Ground state of 5 logarithmic charges on the half-line x > −6 beside 2 fixed charges

5 classical unit charges move on the half-line x > −6, with the pair energy −ln|x − x′|. Each also has the energy U(x) = (1/2)x − 2 ln|x + 6| − (3/2) ln|x|, from a uniform field, a charge 2 fixed at −6 and a charge 3/2 fixed at 0. Find the lowest energy E₀, and how many charges lie on each side of 0.

Bounds, including the cost of any other n, are rounded outwards (lower ones down, upper ones up). Gaps come from the printed bounds.

With the order fixed, and the number n of charges left of 0, every term is convex, so the energy lies above its tangent plane and a stationary point is that sector's minimum. Following Stieltjes, let y = Π(x − x_i). The force on x_i from the other mobile charges is y″/(2y′), and must equal U′ = 1/2 − 2/(x + 6) − (3/2)/x. So (x² + 6x)y″ + (−x² + x + 18)y′ vanishes at all 5 zeros of y, and is a multiple of y. The leading power fixes the factor as −5x + λ, with λ still free.

Moving −5xy to the left leaves a tridiagonal eigenvalue problem for λ:
1 ↦ 5x
x ↦ 4x² + x + 18
x² ↦ 3x³ + 4x² + 48x
x³ ↦ 2x⁴ + 9x³ + 90x²
x⁴ ↦ x⁵ + 16x⁴ + 144x³
x⁵ ↦ 25x⁵ + 210x⁴
The leading minors of λ minus this matrix, by the three-term recursion, are
λ
λ² − λ − 90
λ³ − 5λ² − 278λ + 360
λ⁴ − 14λ³ − 503λ² + 3132λ + 21060
λ⁵ − 30λ⁴ − 567λ³ + 12620λ² + 51012λ − 440640
λ⁶ − 55λ⁵ − 27λ⁴ + 29735λ³ − 158858λ² − 2373660λ + 6593400

The last has 6 real roots. Each gives a y with a different n, as isolating its zeros in interval arithmetic shows, so every sector is covered. Σx and E use the unrounded zeros.
λ | Σx | zeros | n | E, at least
−20.467 | 45.467 | 1.584, 4.091, 7.652, 12.54, 19.6 | 0 | −37.7815
−8.443 | 33.443 | −4.329, 2.562, 6.114, 11.013, 18.084 | 1 | −42.1734
2.548 | 22.452 | −4.768, −3.048, 4.362, 9.384, 16.522 | 2 | −43.554237
13.756 | 11.244 | −5.014, −3.706, −1.999, 7.296, 14.666 | 3 | −42.1934
26.462 | −1.462 | −5.19, −4.136, −2.79, −1.314, 11.97 | 4 | −37.9322
41.144 | −16.144 | −5.327, −4.457, −3.348, −2.103, −0.91 | 5 | −30.3225
Each sector attains its E, so −43.554237 ≤ E₀ ≤ −43.554236, with n = 2. Any other n costs at least 1.3 more. For n = 2, y ≈ x⁵ − 22.45x⁴ + 46.02x³ + 978.7x² − 1391x − 9826.

Cluster bounds, for comparison. Averaging over all subsets of m charges, E is 20/(m(m − 1)) times the mean energy of a subset in the weaker field tU, with t = (m − 1)/4. The same equation gives a subset's minimum. The last column is the gap per pair, relative to the unit coupling.
m | t | best positions | minimum | factor | lower bound | gap
2 | 1/4 | −4.201, 11.485 | −5.02019 | 10 | −50.202 | 66%
3 | 1/2 | −4.29, 4.968, 14.953 | −13.87289 | 10/3 | −46.243 | 27%
4 | 3/4 | −4.79, −2.747, 6.423, 14.819 | −26.59062 | 5/3 | −44.318 | 7.6%